The dipole moment μ_z of thiocyanate from density matrices under an energy cap

Thiocyanate, NCS⁻, is linear, in the order N–C–S along z. It has N–C = 1.18 Å and C–S = 1.66 Å. Ĥ is the Coulomb Hamiltonian of 10 electrons (20 more are frozen) in 9 orbitals: 9σ² 2π⁴ 3π⁴ of Hartree–Fock (RHF) in aug-cc-pVDZ, and the 4 virtual combinations closest to the STO-3G space. Its rounded integrals define a finite-basis problem, not the continuum one. Energies are in mEh, with totals counted from E(RHF) = −489.914 Eh. The Fock levels are 9σ −335 (56% on N), 2π −302 (46% on C), 3π −141 (76% on S), 4π 524 (54% on C), 10σ 611 (55% on S) and 11σ 1353 (52% on C). Percentages are uncertified weights of orbitals on atoms and, below, of vectors in excitations i → a of the RHF determinant (only the largest are listed).

ψ is the lowest of 1386 ¹A₁ states (in C₂v), and A is the dipole moment μ_z, Σqz over all charges q, about the centre of nuclear charge (in D). Operators are projected on these states. Enclose ⟨A⟩ in ψ by semidefinite programs over the 504 elements of the one- and two-electron density matrices, given the electron number N, the spin S and an upper bound U on the energy. Bounds are rounded outwards. Widths are taken from the printed bounds; other table entries, intermediate steps and diagnostics use unrounded values.

The one-electron matrix of A has the rounded eigenvalues −4.92 (×2), −3, 3.03 (×2), 3.67, 7.2, 8.61 (×2), and the frozen electrons add −15.43. Filling the unrounded ones from either end with 5 pairs gives A₋ = −29 ≤ A ≤ A₊ = 46.9. Shell by shell, RHF gives −15.431 (frozen electrons) + 2×4.174 (9σ) + 4×4.023 (2π) − 4×1.878 (3π) ≈ 1.50. Every state has ⟨O†O⟩ ≥ 0 for O ~ aa (D), a†a† (Q) and a†a (G), and ⟨O†O + OO†⟩ ≥ 0 for aaa (T1) and a†aa (T2). For O ~ a†a that keep its spin and spatial symmetry, the eigenstate ψ also obeys 9 Brillouin equations ⟨[Ĥ, O]⟩ = 0 (B) and, being the lowest, stability, ⟨[O†, [Ĥ, O]]⟩ ≥ 0 (St). So ⟨A⟩ lies between the extremes of A over all density matrices that pass these tests and have ⟨Ĥ⟩ ≤ U; no gap is needed. With U = −89.91, from full CI, verified dual solutions give these intervals, whose widths are in units of 0.159, the distance from RHF's 1.498 to the uncertified true 1.339:
conditions | largest block | seconds | energy ≥ | ⟨A⟩ | width
D and occupations ≤ 2 | 18 | 0.92 | −4690 | [−24.6, 38.3] | 400
DQ | 18 | 0.92 | −523 | [−9.0, 15.7] | 160
DQG | 27 | 2.4 | −98.0 | [−0.2, 3.1] | 21
DQG + B | 27 | 1.8 | −98.0 | [0.9, 2.0] | 6.9
DQG + T1 + T2 | 189 | 77 | −90.63 | [0.88, 1.81] | 5.8
DQG + T1 + T2 + B | 189 | 89 | −90.63 | [1.21, 1.48] | 1.7

B removes 67% of the DQG width. It cannot raise the energy bound, since the relaxed set is closed under orbital rotations. T1 and T2 take the distance from that bound to U from 8.09 to 0.72, for which a square-root law predicts a width of 3.3×√(0.72/8.09) ≈ 0.98; it is 0.93. Keeping occupations between 0 and 2, DQG + B gives [0.7, 2.2] without D, [0.8, 2.5] without Q and [−6.1, 13.8] without G.

On states of this N and S, with the squares O†O sorted by O's spin, the DQG certificates read, with rounded multipliers, A + 0.2 ⪰ 0.0933(U − Ĥ) + squares, whose mean in ψ includes 75% from singlet G, 8.4% from triplet G and 5.4% from singlet Q; and 3.1 − A ⪰ 0.100(U − Ĥ) + squares, whose mean in ψ includes 73% from singlet G, 8.3% from triplet G and 6.9% from singlet Q. DQG's extreme one-electron density matrices (uncertified) differ most in:
element | of A | at the minimum | in ψ | at the maximum
3π–4π | 3.31 | −0.072 | 0.006 | 0.101
9σ–10σ | 2.82 | −0.062 | −0.007 | 0.033
3π (one orbital) | −1.88 | 1.976 | 1.981 | 1.967
2π–3π | 4.53 | −0.025 | −0.020 | −0.016
The minimum has |⟨[Ĥ, O]⟩| = 130 for the rotation of 3π into 4π, and a violated doublet T2 condition, led by a†(4π) a(4π) a(2π). The maximum has |⟨[Ĥ, O]⟩| = 140 for the rotation of 3π into 4π, and a violated doublet T2 condition, led by a†(2π) a(2π) a(4π).

Looser caps give these intervals, beside the extremes over genuine states under the same cap:
cap U | all ¹A₁ states (uncertified) | DQG | DQG + B | DQG + B + St
none | – | [−29.0, 46.9] | [−22.9, 42.4] | [−11.5, 22.7]
0 (RHF) | [−3.5, 6.9] | [−3.8, 7.3] | [−0.3, 4.1] | [−0.3, 4.1]
−84.8 (CISD) | [0.1, 2.6] | [−0.6, 3.5] | [0.8, 2.2] | [0.8, 2.2]
−89.91 (full CI) | [1.28, 1.40] | [−0.2, 3.1] | [0.9, 2.0] | [0.9, 2.0]

Under the RHF and CISD caps, DQG + B gives a narrower interval than perfect knowledge of which density matrices belong to states would. With no cap, B and St leave 45% of DQG's interval, and B alone 86%. The RHF value, 1.498, is first excluded by DQG + T1 + T2 + B, and that proves that correlation in this space lowers ⟨A⟩ by 0.01 to 0.29 D. ⟨A⟩ is positive, as DQG + B is the first to prove.